Can one electron bind four equal nuclei as a trapezoid? Bounding the critical charge with a few certificates

An electron moves around these fixed nuclei, whose positions in bohr are R times these (x, y, z):
  1: charge 1 at (−0.44, 0.5, 0)
  2: charge 1 at (−0.44, −0.5, 0)
  3: charge 1 at (0.43, 1, 0)
  4: charge 1 at (0.43, −1, 0)
E(R) is the ground-state energy. In atomic units, without the constant repulsion between the nuclei, H = −∇²/2 + V, where V is the sum over the nuclei of −(charge)/(distance from the nucleus). Write Δ for ∇².

The nuclei repel with an energy C/R, where C, the sum of their inverse distances at R = 1, is just over 4.646. If every nucleus has charge Z ≤ 2 instead, and all distances are divided by Z, the total energy is Z²(E(R) + ZC/R). An atom and bare nuclei far apart have −Z²/2. So the shape is bound only if
  ZC < −R(E(R) + 1/2).
Variational calculations with many Gaussians find the right side largest near R = 2.5, where E ≈ −1.6484 makes it 2.871 (computed). So the condition can be met up to about Z = 0.618. The task is to prove, without a basis set, that the right side is at most K = 2.96 for every R up to 10.

A few values of R are enough. With lengths in units of R, R²H is the kinetic energy plus R times a fixed potential, so R²E(R) is a minimum of linear functions of R. It is therefore concave, and lies above its chords. It is 0 at R = 0. The claim is that it lies above the parabola −R²/2 − KR. If a proved bound E ≥ e puts it above by a margin
  m = R²(1/2 + e) + KR,
call √(2m) that point's radius. The chord between two points R₁ < R₂ stays above the parabola if R₂ − R₁ is at most the sum of their radii, since the tangent from each point touches the parabola one radius away. So it is enough to cover the range from 0 to 10 with intervals of these radii, the last of them centred at 10 or beyond.

The local energy of φ = exp(−S) is
  W = Hφ/φ = V + ΔS/2 − |∇S|²/2.
For any state ψ, integration by parts gives ⟨ψ|H − W|ψ⟩ = ∫|∇ψ − ψ∇φ/φ|²/2 ≥ 0, so E ≥ inf W (Barta's inequality). Here S must be finite inside the region. It may have cusps, but no kink across a surface, which would add a delta function to W. “Proved” means that W ≥ the bound was verified for all configurations by interval arithmetic on boxes, with 1/r as a coordinate far away, and with each pole bounded through its coefficient. Proved bounds on E, and their radii, are rounded down.

Terms that are alike share a coefficient, and are written as sums:
  Σ is over all the nuclei
  Σ_A is over nuclei 1 and 2
  Σ_B is over nuclei 3 and 4
  Σ_K is over the pair (1, 2), 1.0R apart
  Σ_L is over the pairs (1, 3) and (2, 4), 1.0R apart
  Σ_M is over the pair (3, 4), 2.0R apart
Inside a sum, a is the electron's distance from the first nucleus and b from the second. So |∇a| = 1 and Δa = 2/a, and c = ∇a·∇b is the cosine of the angle between the directions to the two nuclei. Also r² = x² + y² + z².

Each new term in S comes from a scan of simple ones, with constants sized from the charges and the variational calculation at that R. Every candidate in turn is added, with all the coefficients roughly optimized, and one is picked by how much of the gap to the computed E it closes, with a penalty for its length. The other candidates shown are sampled afterwards, favouring those that gain, but leaving out any that beat it or nearly tie.

Round 1. Try R = 0.7. There E ≈ −3.75 (computed), which would allow a radius of 0.98. With only the terms Σ_A(a) and Σ_B(a), S loses too much of the margin. Try about 40 candidates for another term, including these:
  term | best bound | radius
  ln(Σ(exp(−a))) | −3.87 | 0.92
  ln(Σ(1/(2 + a))) | −4.25 | 0.68
Keep ln(Σ(exp(−a))).
With S = 0.14 Σ_A(a) − 0.003 Σ_B(a) − 2.1 ln(Σ(exp(−a))), E ≥ −3.89 is proved.
So m = 0.7²(1/2 − 3.89) + 2.96×0.7 ≈ 0.411, and the radius is at least 0.9, which reaches from 0 to 1.6. The intervals now reach R = 1.6.

Round 2. Step beyond the intervals by about the last radius, and try R = 2.4. There E ≈ −1.696 (computed), which would allow a radius of 0.66. The terms so far give at best −1.785 (computed), which loses too much of the margin. Try about 150 candidates for another term, including these:
  term | best bound | radius
  Σ_L(1/(5 + ab)) | −1.779 | none
  ln(2 Σ_A(exp(−0.8a)) + Σ_B(exp(−0.8a))) | −1.742 | none
  Σ_K((a − b)²) | −1.767 | none
Keep ln(2 Σ_A(exp(−0.8a)) + Σ_B(exp(−0.8a))). That is still too low, so try about 140 candidates for another term, including these:
  term | best bound | radius
  Σ_A(√(2 + a²)) | −1.725 | 0.31
  Σ_A(√(0.5 + a²)) | −1.732 | 0.12
  Σ_A(a²/(3 + a)) | −1.726 | 0.29
  Σ_B(a²/(3 + a)) | −1.740 | none
Keep Σ_A(√(2 + a²)). That is still too low, so try about 140 candidates for another term, including these:
  term | best bound | radius
  x²y²/(2 + r²)² | −1.7248 | 0.31
  Σ_L(ln(5 + ab)) | −1.7193 | 0.40
  Σ_L(ln(a + b)) | −1.7170 | 0.43
Keep Σ_L(ln(a + b)). That is still too low, so try about 120 candidates for another term, including these:
  term | best bound | radius
  Σ_L(b/(0.3 + a)) | −1.7160 | 0.45
  ln(Σ(exp(−2a))) | −1.7160 | 0.45
  √(5 + r²) | −1.7148 | 0.46
  Σ_M((a − b)⁴) | −1.7143 | 0.47
Keep Σ_M((a − b)⁴).
With S = −0.061 Σ_A(a) + 0.101 Σ_B(a) + 0.15 ln(Σ(exp(−a))) − 1.9 ln(2 Σ_A(exp(−0.8a)) + Σ_B(exp(−0.8a))) + 0.1 Σ_A(√(2 + a²)) − 0.1 Σ_L(ln(a + b)) − 0.00004 Σ_M((a − b)⁴), E ≥ −1.717 is proved.
So m = 2.4²(1/2 − 1.717) + 2.96×2.4 ≈ 0.0941, and the radius is at least 0.43, which reaches from 1.97 to 2.83. That leaves a hole between 1.6 and 1.97.

Round 3. Try R = 1.8, inside the hole. There E ≈ −2.069 (computed), which would allow a radius of 0.70.
With S = −0.11 Σ_A(a) + 0.11 Σ_B(a) − 0.02 ln(Σ(exp(−a))) − 2 ln(2 Σ_A(exp(−0.8a)) + Σ_B(exp(−0.8a))) + 0.13 Σ_A(√(2 + a²)) − 0.09 Σ_L(ln(a + b)) − 0.0002 Σ_M((a − b)⁴), E ≥ −2.091 is proved.
So m = 1.8²(1/2 − 2.091) + 2.96×1.8 ≈ 0.173, and the radius is at least 0.58, which reaches from 1.22 to 2.38. The intervals now reach R = 2.83.

Round 4. Step beyond the intervals by about the last radius, and try R = 3.3. There E ≈ −1.361 (computed), which would allow a radius of 0.89. The terms so far give at best −1.3840 (computed), which loses too much of the margin. Try about 130 candidates for another term, including these:
  term | best bound | radius
  Σ_A(1/(5 + a²)) | −1.3780 | 0.64
  x²y²/(5 + r²)² | −1.3831 | 0.55
  Σ_A(ln(2 + a²)) | −1.3784 | 0.64
Keep Σ_A(1/(5 + a²)).
With S = −0.0484 Σ_A(a) + 0.091 Σ_B(a) + 0.22 ln(Σ(exp(−a))) − 1.8 ln(2 Σ_A(exp(−0.8a)) + Σ_B(exp(−0.8a))) + 0.11 Σ_A(√(2 + a²)) − 0.14 Σ_L(ln(a + b)) − 0.00002 Σ_M((a − b)⁴) + 0.5 Σ_A(1/(5 + a²)), E ≥ −1.38 is proved.
So m = 3.3²(1/2 − 1.38) + 2.96×3.3 ≈ 0.185, and the radius is at least 0.6, which reaches from 2.7 to 3.9. The intervals now reach R = 3.9.

Round 5. Step beyond the intervals by about the last radius, and try R = 4.4. There E ≈ −1.126 (computed), which would allow a radius of 1.3.
With S = −0.036 Σ_A(a) + 0.08 Σ_B(a) + 0.3 ln(Σ(exp(−a))) − 1.8 ln(2 Σ_A(exp(−0.8a)) + Σ_B(exp(−0.8a))) + 0.08 Σ_A(√(2 + a²)) − 0.2 Σ_L(ln(a + b)) − 0.000006 Σ_M((a − b)⁴) + 0.6 Σ_A(1/(5 + a²)), E ≥ −1.15 is proved.
So m = 4.4²(1/2 − 1.15) + 2.96×4.4 ≈ 0.440, and the radius is at least 0.93, which reaches from 3.47 to 5.33. The intervals now reach R = 5.33.

Round 6. Step beyond the intervals by about the last radius, and try R = 6. There E ≈ −0.942 (computed), which would allow a radius of 1.9.
With S = 0.05 Σ_A(a) + 0.055 Σ_B(a) + 0.36 ln(Σ(exp(−a))) − 1.7 ln(2 Σ_A(exp(−0.8a)) + Σ_B(exp(−0.8a))) − 0.03 Σ_A(√(2 + a²)) − 0.2 Σ_L(ln(a + b)) − 0.000002 Σ_M((a − b)⁴) − 0.4 Σ_A(1/(5 + a²)), E ≥ −0.965 is proved.
So m = 6²(1/2 − 0.965) + 2.96×6 ≈ 1.02, and the radius is at least 1.42, which reaches from 4.58 to 7.42. The intervals now reach R = 7.42.

Round 7. Step beyond the intervals by about the last radius, and try R = 8.7. There E ≈ −0.798 (computed), which would allow a radius of 2.5.
With S = 0.06 Σ_A(a) + 0.03 Σ_B(a) + 0.63 ln(Σ(exp(−a))) − 2 ln(2 Σ_A(exp(−0.8a)) + Σ_B(exp(−0.8a))) − 0.04 Σ_A(√(2 + a²)) − 0.2 Σ_L(ln(a + b)) − 0.000003 Σ_M((a − b)⁴) − 0.4 Σ_A(1/(5 + a²)), E ≥ −0.814 is proved.
So m = 8.7²(1/2 − 0.814) + 2.96×8.7 ≈ 1.99, and the radius is at least 1.99, which reaches from 6.71 to 10.69. The intervals now reach R = 10.69.

Round 8. The end of the range needs a certificate of its own, so try R = 10. There E ≈ −0.758 (computed), which would allow a radius of 2.8.
With S = 0.061 Σ_A(a) + 0.014 Σ_B(a) − 0.15 ln(Σ(exp(−a))) − ln(2 Σ_A(exp(−0.8a)) + Σ_B(exp(−0.8a))) − 0.05 Σ_A(√(2 + a²)) − 0.1 Σ_L(ln(a + b)) − 0.000002 Σ_M((a − b)⁴) − 0.4 Σ_A(1/(5 + a²)), E ≥ −0.771 is proved.
So m = 10²(1/2 − 0.771) + 2.96×10 ≈ 2.50, and the radius is at least 2.23, which reaches from 7.77 to 12.23. The intervals now reach R = 12.23.

These 8 certificates prove E(R) ≥ −1/2 − 2.96/R for all R ≤ 10. So at none of those sizes can one electron bind this shape if 0.638 ≤ Z ≤ 2, where the lower end is just over K/C. In particular, H₄³⁺ is not bound in this shape at any of these sizes.